Bounds on the spin states of a square of two-orbital ions with six electrons

The cluster has eight orbitals and six electrons, with model parameters in eV:
- ions A, B, C and D: orbitals a and b at ε = 0, with a raised by 0.3; U = 2, J = 0.3
Each atom has Σ εᵢnᵢ + U Σ nᵢ↑nᵢ↓, plus Kanamori's (U − 5J/2)nᵢnⱼ − 2J Sᵢ·Sⱼ + J(c†ᵢ↑c†ᵢ↓cⱼ↓cⱼ↑ + h.c.) for each pair of its orbitals. The hopping −t Σσ (c†ᵢσ cⱼσ + h.c.) has t = 1 for A(a)–B(a), B(a)–C(a), C(a)–D(a) and A(a)–D(a); t = 0.5 for A(b)–B(b), B(b)–C(b), C(b)–D(b) and A(b)–D(b).

E(S) is this finite model's lowest energy with total spin S, measured from 2.8 eV, the rounded minimum without hopping. Which spin is lowest, and how much of the Hilbert space does a proof need?

Bounds are rounded outwards (lower ones down, upper ones up, after a tiny safety margin that can shift even round values). Unless stated otherwise, differences and percentages come from the printed numbers.

Write n(s) for an atom with n electrons and spin s. The atomic multiplets used below are
- A, B, C and D: 0(0) at 0; 1(1/2) at 0 and 0.3; 2(1) at 1.4; 2(0) at 1.876, 2 and 2.724; 3(1/2) at 5.1

Sort the states of spin S into classes by the multiplet on each atom, merging classes that differ by a symmetry of the bond pattern. If a state's parts have lengths xₖ, then ⟨H⟩ ≥ Σ fₖxₖ² − 2Σ τₖₗxₖxₗ, where fₖ is class k's atomic energy and τₖₗ, for l < k, is the norm of the hopping between two classes. So this comparison matrix's lowest eigenvalue bounds E(S) from below. H also conserves the parity of the electron count in each of {A(a), B(a), C(a), D(a)} and {A(b), B(b), C(b), D(b)}, so each parity sector can have its own matrix, and E(S) is at least the least of their bounds. Numerically a lowest state lies in (even, even) for S = 0 and (odd, odd) for S = 3. There the matrix has 92 classes for S = 0 and three classes for S = 3, of which the table lists the main ones.

class | A B C D | f | τ to earlier rows, S = 0 | τ to earlier rows, S = 3 | x² at the bound, S = 0 | true weight
1 | 2(1) 1(1/2) 2(1) 1(1/2) | 0 | – | no such state | 0.034 | 0.137
2 | 2(1) 2(1) 1(1/2) 1(1/2) | 0 | 2.45 to 1 | no such state | 0.070 | 0.286
3 | 2(1) 1(1/2) 2(1) 1(1/2) | 0.3 | no such state | – | – | –
4 | 2(1) 2(1) 1(1/2) 1(1/2) | 0.3 | no such state | 2.12 to 3 | – | –
5 | 2(1) 1(1/2) 2(0) 1(1/2) | 0.6 | 1.73 to 2 | no such state | 0.031 | 0.086
6 | 2(1) 2(0) 1(1/2) 1(1/2) | 0.6 | 1.41 to 1, 1.41 to 5 | no such state | 0.033 | 0.044
7 | 2(1) 2(1) 1(1/2) 1(1/2) | 0.6 | – | no such state | 0.055 | 0.0001
8 | 2(1) 1(1/2) 2(0) 1(1/2) | 0.776 | 0.800 to 2, 0.327 to 6, 0.663 to 7 | no such state | 0.040 | 0.048
9 | 2(1) 2(0) 1(1/2) 1(1/2) | 0.776 | 0.924 to 1, 0.462 to 5, 0.646 to 8 | no such state | 0.030 | 0.048
10 | 2(0) 2(0) 1(1/2) 1(1/2) | 1.2 | 1.73 to 5 | no such state | 0.014 | 0.039
11 | 2(1) 2(1) 2(1) 0(0) | 1.4 | no such state | 2.12 to 4 | – | –
12 | 2(1) 1(1/2) 2(0) 1(1/2) | 1.624 | 0.331 to 2, 0.135 to 6, 1.60 to 7, 0.354 to 9 | no such state | 0.036 | 0.004
13 | 3(1/2) 1(1/2) 1(1/2) 1(1/2) | 2.3 | 2.35 to 2, 1.73 to 6, 1.22 to 10 | no such state | 0.027 | 0.092
14 | 3(1/2) 1(1/2) 1(1/2) 1(1/2) | 2.9 | 1.73 to 7, 0.383 to 9 | no such state | 0.039 | 0.00002
the rest | … | … | … | … | 0.591 | 0.216

With their entries unrounded, the whole matrices' lowest eigenvalues are at least −6.735 and −2.480. Next, keep all states below a cut in f. Alone they give an upper bound. Keeping their coupling to the rest, whose own block is replaced by floors from its comparison matrix, gives a lower bound. For S = 0 the cuts keep 126, 578 and 1068 of 1176 states. The last row is a verified diagonalization, and the others took 13 s in all.

method | E(0) | E(1) | E(2) | E(3)
classes by charge alone | ≥ −6.899 | ≥ −6.706 | ≥ −5.317 | ≥ −2.735
classes by multiplet | ≥ −6.836 | ≥ −7.207 | ≥ −5.540 | ≥ −2.480
classes by multiplet and parity | ≥ −6.836 | ≥ −7.207 | ≥ −5.540 | ≥ −2.480
cut at 1 eV | [−6.836, −2.783] | [−7.046, −2.778] | [−4.762, −2.620] | [−2.480, −1.999]
cut at 3 eV | [−4.851, −3.943] | [−4.818, −3.838] | [−3.612, −3.372] | [−2.480, −2.479]
cut at 6 eV | [−4.497, −4.436] | [−4.364, −4.311] | [−3.573, −3.572] | [−2.480, −2.479]
all states | [−4.4911, −4.4910] | [−4.3635, −4.3634] | [−3.5725, −3.5724] | [−2.4793, −2.4792]

For S = 0 the multiplet bound in the sector shown misses the last row's upper end by 2.244 eV, or 50% of |E(0)|, which measures the gain from hopping. Making the true state's couplings between classes all negative accounts for 31% of the unrounded slack; that part is interference around loops of classes. Finer classes needn't help: for S = 1 and 2, splitting the charge classes by multiplet lowers the bound. The ground state is a singlet, and the triplet is 127.5 to 127.7 meV higher. Given its upper bound, the rows down to the cut at 6 eV already exclude the other spins shown. Comparing the bounds by multiplet and parity with each other would wrongly favour S = 1.

With every hopping scaled, the bound by multiplet and parity and a numerical eigenvector give these brackets.

factor | E(0) | E(1) | E(2) | E(3) | width/|E(0)|
0.25 | [−1.015, −0.761] | [−1.030, −0.734] | [−0.865, −0.678] | [−0.50001, −0.49999] | 33%
0.5 | [−2.655, −1.871] | [−2.821, −1.789] | [−2.250, −1.510] | [−1.01845, −1.01844] | 42%
1.5 | [−11.210, −7.302] | [−11.771, −7.173] | [−8.931, −5.963] | [−3.96302, −3.96301] | 54%
2 | [−15.648, −10.188] | [−16.392, −10.067] | [−12.353, −8.403] | [−5.45424, −5.45423] | 54%